Bounds on the charge dispersion of a superconducting island with Josephson energy −25 cos φ − 0.4 cos 2φ + 0.2 cos 6φ

A superconducting island has H = 4(n − g)² + V in units of its charging energy e²/2C, with V = −25 cos φ − 0.4 cos 2φ + 0.2 cos 6φ. The phase φ has period 2π, and n = −i d/dφ counts Cooper pairs, with no cut-off. The offset charge is g. V has a local minimum of −25.2 at φ = 0; a local maximum of 24.8 at φ = π. Bound the charge dispersion, Δ, which is the ground energy at g = ½ minus that at g = 0.

Bounds, including derived ones, are rounded outwards (lower ones down, upper ones up). Percentages and the relative width of Δ's interval come from the printed numbers.

Gauging g away makes ψ periodic at g = 0 and antiperiodic at g = ½. Let E₀ be the lowest periodic level, and E₊ and E₋ the lowest even and odd antiperiodic ones, so that Δ = min(E₊, E₋) − E₀. In z = cos φ, V = 6.4z⁶ − 9.6z⁴ + 2.8z² − 25z + 0.2. Each of these states has the sign of a known function G, so μₜ = ∫zᵗ Gψ dφ are moments of a positive measure (Handy and Bessis). Write (H − E)Gh = GR, with primes for d/dz. Then ∫GRψ = 0 for h = zᵗ is their recursion, and their Hankel minors are nonnegative.
For E₀, with G = 1 and μ₀ = 1:
  R = (4z² − 4)h″ + 4zh′ + (6.4z⁶ − 9.6z⁴ + 2.8z² − 25z + 0.2 − E)h
  6.4μₜ₊₆ − 9.6μₜ₊₄ + 2.8μₜ₊₂ − 25μₜ₊₁ + [0.2(20t² + 1) − E]μₜ − 4t(t − 1)μₜ₋₂ = 0
  μ₆ = (−1 + 5E + 125μ₁ − 14μ₂ + 48μ₄)/32
  μ₇ = (−21μ₁ + 5Eμ₁ + 125μ₂ − 14μ₃ + 48μ₅)/32
  μ₈ = (77 + 15E + 375μ₁ − 204μ₂ + 10Eμ₂ + 250μ₃ + 116μ₄)/64
  μ₄μ₆ − μ₅² = (−μ₄ + 5Eμ₄ + 125μ₁μ₄ − 14μ₂μ₄ + 48μ₄² − 32μ₅²)/32 ≥ 0
For E₊, with G = cos(φ/2) and μ₀ = 1:
  R = (4z² − 4)h″ + (8z − 4)h′ + (6.4z⁶ − 9.6z⁴ + 2.8z² − 25z + 1.2 − E)h
  6.4μₜ₊₆ − 9.6μₜ₊₄ + 2.8μₜ₊₂ − 25μₜ₊₁ + [0.4(10t² + 10t + 3) − E]μₜ − 4tμₜ₋₁ − 4t(t − 1)μₜ₋₂ = 0
  μ₆ = (−6 + 5E + 125μ₁ − 14μ₂ + 48μ₄)/32
  μ₇ = (20 − 46μ₁ + 5Eμ₁ + 125μ₂ − 14μ₃ + 48μ₅)/32
  μ₈ = (62 + 15E + 455μ₁ − 294μ₂ + 10Eμ₂ + 250μ₃ + 116μ₄)/64
  μ₄μ₆ − μ₅² = (−6μ₄ + 5Eμ₄ + 125μ₁μ₄ − 14μ₂μ₄ + 48μ₄² − 32μ₅²)/32 ≥ 0
For E₋, with G = sin(φ/2) and μ₀ = 1:
  R = (4z² − 4)h″ + (8z + 4)h′ + (6.4z⁶ − 9.6z⁴ + 2.8z² − 25z + 1.2 − E)h
  6.4μₜ₊₆ − 9.6μₜ₊₄ + 2.8μₜ₊₂ − 25μₜ₊₁ + [0.4(10t² + 10t + 3) − E]μₜ + 4tμₜ₋₁ − 4t(t − 1)μₜ₋₂ = 0
  μ₆ = (−6 + 5E + 125μ₁ − 14μ₂ + 48μ₄)/32
  μ₇ = (−20 − 46μ₁ + 5Eμ₁ + 125μ₂ − 14μ₃ + 48μ₅)/32
  μ₈ = (62 + 15E + 295μ₁ − 294μ₂ + 10Eμ₂ + 250μ₃ + 116μ₄)/64
  μ₄μ₆ − μ₅² = (−6μ₄ + 5Eμ₄ + 125μ₁μ₄ − 14μ₂μ₄ + 48μ₄² − 32μ₅²)/32 ≥ 0

An h with R > 0 contradicts this, and so excludes E. For G = 1 and E = −18.2,
  h = −z⁴ − 10z³ − 10z² − 13.6z − 4.1
  h′ = −4z³ − 30z² − 20z − 13.6
  h″ = −12z² − 60z − 20
  R = −6.4z¹⁰ − 64z⁹ − 54.4z⁸ + 8.96z⁷ + 66.96z⁶ + 127.56z⁵ + 178.96z⁴ − 332.08z³ + 32.52z² + 37.86z + 4.56
R is positive for −1 < z < 1, with minimum 0.21 at z ≈ 0.708. Here h changes sign at z ≈ −0.365. Kept only where h < 0, so that hR < 0, the test function is a trial state of energy below E, so E₀ < −18.2.
For G = cos(φ/2) and E = −19.3,
  h = z² + 0.6
  h′ = 2z
  h″ = 2
  R = 6.4z⁸ − 5.76z⁶ − 2.96z⁴ − 25z³ + 46.18z² − 23z + 4.3
R is positive for −1 < z < 1. As h > 0 too, the local energy E + R/h exceeds E, and E₊ > −19.3 (Barta).
The table has the best bounds found as more moments are used, each with an exactly checked h. Diagonalization guides the search for E.

moments up to | E₀ | E₊ | E₋ | Δ | seconds
z⁶ | [−25.3, 24.9] | [−24.3, 26.1] | [−24.3, 25.9] | ≤ 51.2 | 0.1
z⁸ | [−19.7, −14.7] | [−19.1, −16.4] | [−9.7, 0.3] | ≤ 3.3 | 0.1
z¹⁰ | [−18.54, −18.27] | [−18.55, −18.27] | [−5.29, −4.86] | ≤ 0.27 | 0.1
z¹² | [−18.47, −18.35] | [−18.443, −18.377] | [−5.18, −4.96] | ≤ 0.093 | 0.2
z¹⁶ | [−18.40732, −18.40720] | [−18.40723, −18.40708] | [−5.09088, −5.09055] | ≤ 0.00024 | 0.3
z²⁰ | [−18.4072615, −18.4072594] | [−18.40715547, −18.40715475] | [−5.0907173, −5.0907120] | [0.00010393, 0.00010675] | 0.5
z²⁴ | [−18.407260456, −18.407260449] | [−18.407155134, −18.407155130] | [−5.090714479, −5.090714468] | [0.000105315, 0.000105326] | 0.8

The last interval for Δ has a width of 1.0×10⁻⁴ times its midpoint. At g = ½ the ground state is even about φ = 0 in this gauge, and the first excitation energy lies in [13.316440651, 13.316440666].

The same method gives Δ as the capacitance is scaled, with V and the unit of energy kept. The factors 2 and 3 were not tried, as diagonalization gives too small a Δ there. The semiclassical estimate is 2ω exp(−S)/√(eπ), where ω is a well's harmonic quantum and S the action under the barrier at ω/2 above the minimum.

factor | Δ | ω | S | estimate | against the nearer bound
0.5 | [0.00793722, 0.00793804] | 17.62 | 7.630 | 0.00586 | 26% below
1 | [0.000105315, 0.000105326] | 12.46 | 11.648 | 7.45×10⁻⁵ | 29% below